A particle in a wavy disc with the harmonics 1, 2 and 4

A hard wall follows (0.8ρ cos t, ρ sin t), with ρ = 1 + 0.15 cos t + 0.15 cos 2t − 0.05 cos 4t. Bound the lowest eigenvalue λ of the continuum −∇² inside.

Bounds, including those on the sums u and v, are rounded outwards (lower ones down, upper ones up). Percentages come from the printed bounds.

The area is 0.819π, so Faber–Krahn gives λ ≥ 7.061. In polar coordinates, these two sums solve −∇²ψ = k²ψ exactly, for k = 2.6 and 2.76:

u = J₀(2.6r) + 0.37 J₁(2.6r) cos θ + 0.06 J₂(2.6r) cos 2θ − 0.02 J₃(2.6r) cos 3θ − 1.1 J₄(2.6r) cos 4θ
v = J₀(2.76r) + 0.32 J₁(2.76r) cos θ + 0.18 J₂(2.76r) cos 2θ + 0.1 J₃(2.76r) cos 3θ − J₄(2.76r) cos 4θ

Along the part of the wall that symmetry doesn't repeat, with each term rounded to four decimals and left out if that gives zero:

t | r, θ | u on the wall | v on the wall
0° | 1.000, 0.0° | −0.0968 + 0.1742 + 0.0275 − 0.0047 − 0.0924 = 0.0078 | −0.1684 + 0.1353 + 0.0855 + 0.0265 − 0.1019 = −0.0230
15° | 1.018, 18.5° | −0.1191 + 0.1604 + 0.0222 − 0.0028 − 0.0269 = 0.0338 | −0.1895 + 0.1232 + 0.0687 + 0.0155 − 0.0296 = −0.0117
30° | 1.051, 35.8° | −0.1565 + 0.1295 + 0.0089 + 0.0016 + 0.0870 = 0.0705 | −0.2244 + 0.0974 + 0.0274 − 0.0087 + 0.0954 = −0.0129
45° | 1.047, 51.3° | −0.1520 + 0.1005 − 0.0062 + 0.0046 + 0.0969 = 0.0438 | −0.2203 + 0.0758 − 0.0191 − 0.0260 + 0.1063 = −0.0833
60° | 0.978, 65.2° | −0.0692 + 0.0755 − 0.0176 + 0.0043 + 0.0137 = 0.0067 | −0.1419 + 0.0593 − 0.0548 − 0.0244 + 0.0151 = −0.1467
75° | 0.873, 77.9° | 0.0716 + 0.0423 − 0.0224 + 0.0021 − 0.0388 = 0.0548 | −0.0027 + 0.0347 − 0.0710 − 0.0118 − 0.0433 = −0.0941
90° | 0.800, 90.0° | 0.1780 − 0.0222 − 0.0430 = 0.1128 | 0.1059 − 0.0714 − 0.0483 = −0.0138
105° | 0.796, 102.1° | 0.1832 − 0.0443 − 0.0202 − 0.0017 − 0.0281 = 0.0889 | 0.1113 − 0.0373 − 0.0648 + 0.0096 − 0.0316 = −0.0128
120° | 0.835, 114.8° | 0.1270 − 0.0869 − 0.0151 − 0.0030 + 0.0080 = 0.0300 | 0.0535 − 0.0723 − 0.0484 + 0.0174 + 0.0089 = −0.0409
135° | 0.855, 128.7° | 0.0979 − 0.1277 − 0.0053 − 0.0030 + 0.0491 = 0.0110 | 0.0239 − 0.1057 − 0.0168 + 0.0171 + 0.0548 = −0.0267
150° | 0.829, 144.2° | 0.1355 − 0.1686 + 0.0073 − 0.0009 + 0.0391 = 0.0124 | 0.0622 − 0.1407 + 0.0233 + 0.0053 + 0.0437 = −0.0062
165° | 0.782, 161.5° | 0.2043 − 0.2015 + 0.0173 + 0.0015 − 0.0109 = 0.0107 | 0.1331 − 0.1704 + 0.0556 − 0.0088 − 0.0122 = −0.0027
180° | 0.760, 180.0° | 0.2377 − 0.2139 + 0.0208 + 0.0025 − 0.0358 = 0.0113 | 0.1680 − 0.1819 + 0.0673 − 0.0145 − 0.0403 = −0.0014

A fine grid with a bound on the second derivative proves u ≥ 0.0066 and v ≤ −0.0013 on the whole wall. As v(0) = 1, a nodal domain of v lies inside, so λ ≤ 2.76² = 7.6176. If u were negative somewhere inside, that nodal domain would have the level 2.6², and so by Faber–Krahn an area of at least 0.8555π. The area 0.819π is too small. So u is positive, and by Barta λ ≥ 2.6² = 6.76, which falls short of the first bound. Linear programs for the coefficients, which must leave a margin for the gaps in the grid, give:

highest order | lower | upper | gap/upper | time
0 | 5.1 | 10.1 | 50% | 0.2 s
1 | 6.28 | 9.04 | 31% | 0.4 s
2 | 6.28 | 8.17 | 23% | 0.3 s
4 | 6.85 | 7.57 | 9.5% | 0.5 s
7 | 7.08 | 7.34 | 3.5% | 0.7 s
11 | 7.15 | 7.27 | 1.7% | 1.0 s
17 | 7.191 | 7.226 | 0.48% | 1.5 s

The best lower bound, 7.191, beats Faber–Krahn by 1.8%.